A massless particle in a Gaussian shell: local-energy bounds for a nonlocal operator

In the continuum in three dimensions (ħ = c = 1), H = |p| + V(r), where |p| = √(−∇²) and V = −2e^(−(r − 5)²). Bound the lowest level E for ℓ = 0 and ℓ = 1. Gaps are relative to the binding energy.

Bounds are rounded outwards (lower ones down, upper ones up). Gaps come from the printed numbers.

Dividing out r^ℓ turns each sector into the radial problem in D = 3 + 2ℓ dimensions. The kernel of |p| is negative off the diagonal, so Barta's inequality survives: E ≥ inf L, with L = V + (|p|ψ)/ψ, for any positive ψ. Take ψ = z^h Q(z), with z = a²/(a² + r²), h = (D + 1)/2 and a polynomial Q. Since z^h is the Poisson kernel, |p| acts on it by a derivative in a, and further derivatives give |p|z^(h+j) = z^h Tⱼ(z)/a, with T₀ = 2hz − 1 and Tⱼ₊₁ = Tⱼ + [Tⱼ/2 − (1 − z)(hTⱼ + zTⱼ′)]/(h + j). For each number of terms, a is chosen anew and linear programs choose Q, which is rounded to integers, and interval arithmetic proves each infimum. The tables show L at a few radii, the Ritz upper bound from the same functions, and the gap between the two bounds.

For ℓ = 0, D = 3, and the recursion starts with T₀ = −1 + 4z, T₁ = −1/4 − 2z + 6z², T₂ = −1/8 − z/2 − 3z² + 8z³ and T₃ = −5/64 − z/4 − 3z²/4 − 4z³ + 10z⁴.
- a = 8 and Q = 1 give L = V + (−1 + 4z)/8 ≥ −1.77, tightest at r ≈ 5.0. This ψ has ⟨|p|⟩ = 3/16 and ⟨V⟩ ≈ −0.45783.
- a = 4 and Q = 1 + 48z − 130z² + 88z³ give L = V + (−29 − 392z + 4896z² − 11136z³ + 7040z⁴)/(32Q) ≥ −1.61, tightest at r ≈ 5.0.
- a = 5 and Q = 29 − 316z + 1299z² − 2440z³ + 2125z⁴ − 696z⁵ give L ≥ −1.45, tightest at r ≈ 5.0.
- With two or three terms the search removed under 15% of the error, so no bound is listed.
terms | L(1) | L(3) | L(6) | L(12) | L(30) | lower | upper | gap | lower bound's time
1 | 0.367 | 0.277 | −0.541 | 0.029 | −0.092 | −1.77 | −0.2703 | 168% | 9 ms
4 | 1.274 | −0.292 | −0.463 | −0.202 | −0.598 | −1.61 | −0.5680 | 117% | 0.2 s
6 | 0.854 | −0.980 | −0.459 | 0.111 | −0.002 | −1.45 | −0.7141 | 82% | 3.0 s
With up to eight terms Ritz reaches −0.7951, which leaves a gap of 73% of the binding energy, itself about 0.894.

For ℓ = 1, D = 5, and the recursion starts with T₀ = −1 + 6z, T₁ = −1/6 − 2z + 8z², T₂ = −1/16 − 3z/8 − 3z² + 10z³ and T₃ = −1/32 − 3z/20 − 3z²/5 − 4z³ + 12z⁴.
- a = 6 and Q = 1 give L = V + (−1 + 6z)/6 ≥ −1.58, tightest at r ≈ 5.0. This ψ has ⟨|p|⟩ = 5/12 and ⟨V⟩ ≈ −0.62685.
- a = 4 and Q = 1 + 47z − 139z² + 103z³ give L = V + (−1615 − 24636z + 350976z² − 864960z³ + 593280z⁴)/(1920Q) ≥ −1.45, tightest at r ≈ 5.0.
- a = 5 and Q = 40 − 413z + 1629z² − 3011z³ + 2622z⁴ − 866z⁵ give L ≥ −1.27, tightest at r ≈ 3.2 and 5.0.
- With two or three terms the search removed under 15% of the error, so no bound is listed.
terms | L(1) | L(3) | L(6) | L(12) | L(30) | lower | upper | gap | lower bound's time
1 | 0.806 | 0.597 | −0.402 | 0.033 | −0.128 | −1.58 | −0.2101 | 173% | 8 ms
4 | 1.991 | −0.414 | −0.328 | −0.162 | −0.569 | −1.45 | −0.4911 | 121% | 0.2 s
6 | 1.101 | −0.964 | −0.363 | 0.238 | −0.007 | −1.27 | −0.6402 | 79% | 4.3 s
With up to eight terms Ritz reaches −0.7113, which leaves a gap of 70% of the binding energy, itself about 0.794.

These bounds don't separate ℓ = 0 from ℓ = 1.